The hyperfine ground state of a copper complex with 17 nuclei

A spin 1/2, S₁, has H = Σ A S₁·I (model values, MHz) with 1 × ⁶³Cu (I = 3/2, A = 50), 2 × ¹H (I = 1/2, A = 40), 1 × ³¹P (I = 1/2, A = 24), 1 × ³⁵Cl (I = 3/2, A = 20), 2 × ³¹P (I = 1/2, A = 12), 4 × ¹⁴N (I = 1, A = 10), 4 × ¹⁴N (I = 1, A = 3) and 2 × ³⁵Cl (I = 3/2, A = −5). Bound the lowest energy E₀.

Bounds are rounded outwards (lower ones down, upper ones up), term by term in the sums for δ. Errors come from the printed bounds.

E₀ is at least the sum of the minima of H's parts, and for spins a ≤ b a dot product lies between −a(b+1) and ab. Nucleus by nucleus, E₀ ≥ −50×(1/2)×(3/2 + 1) − 2×40×(1/2)×(1/2 + 1) − 24×(1/2)×(1/2 + 1) − 20×(1/2)×(3/2 + 1) − 2×12×(1/2)×(1/2 + 1) − 4×10×(1/2)×(1 + 1) − 4×3×(1/2)×(1 + 1) − 2×5×(1/2)×(3/2) = −243.

Call the groups' total spins S₂ to S₉. A star of bonds has no sign problem, so by Perron–Frobenius the ground state has each at its largest size, K = 3/2 for S₂, 2×1/2 = 1 for S₃, 1/2 for S₄, 3/2 for S₅, 2×1/2 = 1 for S₆, 4×1 = 4 for S₇, 4×1 = 4 for S₈ and 2×3/2 = 3 for S₉. Lieb–Mattis gives its total spin, S = |3/2 + 1 + 1/2 + 3/2 + 1 + 4 + 4 − 3 − 1/2| = 10. The collinear state gives E₀ ≤ −(1/2)×(50×3/2 + 40×1 + 24×1/2 + 20×3/2 + 12×1 + 10×4 + 3×4 + 5×3) = −118, and group by group E₀ ≥ −50×(1/2)×(3/2 + 1) − 40×(1/2)×(1 + 1) − 24×(1/2)×(1/2 + 1) − 20×(1/2)×(3/2 + 1) − 12×(1/2)×(1 + 1) − 10×(1/2)×(4 + 1) − 3×(1/2)×(4 + 1) − 5×(1/2)×3 = −197.5.

Slice the couplings into nested layers, each with one coupling to a sum of spins S(…):
  10 S₁·S₂ ≥ −10×(1/2)×(3/2 + 1) = −12.5
  16 S₁·S(2,3) ≥ −16×(1/2)×(5/2 + 1) = −28
  4 S₁·S(2,3,4) ≥ −4×(1/2)×(3 + 1) = −8
  8 S₁·S(2,3,4,5) ≥ −8×(1/2)×(9/2 + 1) = −22
  2 S₁·S(2…6) ≥ −2×(1/2)×(11/2 + 1) = −6.5
  7 S₁·S(2…7) ≥ −7×(1/2)×(19/2 + 1) = −36.75
  3 S₁·S(2…8) ≥ −3×(1/2)×(27/2 + 1) = −21.75
  −5 S₁·S₉ ≥ −5×(1/2)×3 = −7.5
So E₀ ≥ −143.

The negative couplings give at least −7.5, and the positive ones can be treated better. For spin 1/2 and A > 0 the ground state has every group up and the central spin down, mixed with single flip-flops. Its energy is −ΣAK/2 − δ, where the secular equation reads δ = Σ A²K/(2ΣAK + 2δ − A). Here 2ΣAK = 442 and A²K = 50²×3/2 = 3750, 40²×1 = 1600, 24²×1/2 = 288, 20²×3/2 = 600, 12²×1 = 144, 10²×4 = 400, 3²×4 = 36. The right side falls with δ, so upper and lower bounds alternate, starting from half the largest A:
  δ ≤ 25 gives δ ≥ 3750/442 + 1600/452 + 288/468 + 600/472 + 144/480 + 400/482 + 36/489 ≥ 8.48 + 3.53 + 0.61 + 1.27 + 0.3 + 0.82 + 0.07 = 15.08
  δ ≥ 15.08 gives δ ≤ 3750/422.16 + 1600/432.16 + 288/448.16 + 600/452.16 + 144/460.16 + 400/462.16 + 36/469.16 ≤ 8.89 + 3.71 + 0.65 + 1.33 + 0.32 + 0.87 + 0.08 = 15.85
  δ ≤ 15.85 gives δ ≥ 3750/423.7 + 1600/433.7 + 288/449.7 + 600/453.7 + 144/461.7 + 400/463.7 + 36/470.7 ≥ 8.85 + 3.689 + 0.64 + 1.322 + 0.311 + 0.862 + 0.076 = 15.75
  δ ≥ 15.75 gives δ ≤ 3750/423.5 + 1600/433.5 + 288/449.5 + 600/453.5 + 144/461.5 + 400/463.5 + 36/470.5 ≤ 8.855 + 3.691 + 0.641 + 1.324 + 0.313 + 0.863 + 0.077 = 15.764
So E₀ ≥ −7.5 − (442/4 + 15.764) = −133.764.

From above, couple spins of sizes a and b to c (a ⊗ b → c), step by step. In a coupled state Sᵢ acts as gᵢS(X) (projection theorem), with g = 1 at first. Joining X to Y adds the energy G times the product S(X)·S(Y), where G = Σ A gᵢgⱼ over the bonds between them:
  Align S(2…6) to 11/2: g = 1/11 for spin 1/2, 2/11 for spin 1 and 3/11 for spin 3/2.
  Align S(7,8) to 8: g = 1/2.
  S₁ with S(2…6), 1/2 ⊗ 11/2 → 5: product (30 − 0.75 − 35.75)/2 = −3.25, G = 50×(3/11) + 40×(2/11) + 24×(1/11) + 20×(3/11) + 12×(2/11) = 338/11, energy −2197/22; g scales by (0.75 − 3.25)/30 = −1/12 and 13/12.
  S(1…6) with S(7,8), 5 ⊗ 8 → 13: product (182 − 30 − 72)/2 = 40, G = 10×(−1/12)×(1/2) + 3×(−1/12)×(1/2) = −13/24, energy −65/3; g scales by (30 + 40)/182 = 5/13 and 8/13.
  S(1…8) with S₉, 13 ⊗ 3 → 10: product (110 − 182 − 12)/2 = −42, G = −5×(−5/156) = 25/156, energy −175/26.
So E₀ ≤ −2197/22 − 65/3 − 175/26 < −128.26, with S = 10.

Diagonalizing 2932 states certifies −133.37 ≤ E₀ ≤ −133.36 MHz. Measured from the upper end, and relative to the 15.36 that it gains below the collinear state, the errors are 714% for nuclei, 418% for groups, 63% for layers, 2.6% for δ and 33% for the coupled state. At total Sᶻ = 10, ⟨Sᶻ⟩ ≈ −0.422 for S₁, 1.409 for S₂, 0.949 for S₃, 0.481 for S₄, 1.448 for S₅, 0.973 for S₆, 3.902 for S₇, 3.965 for S₈ and −2.705 for S₉.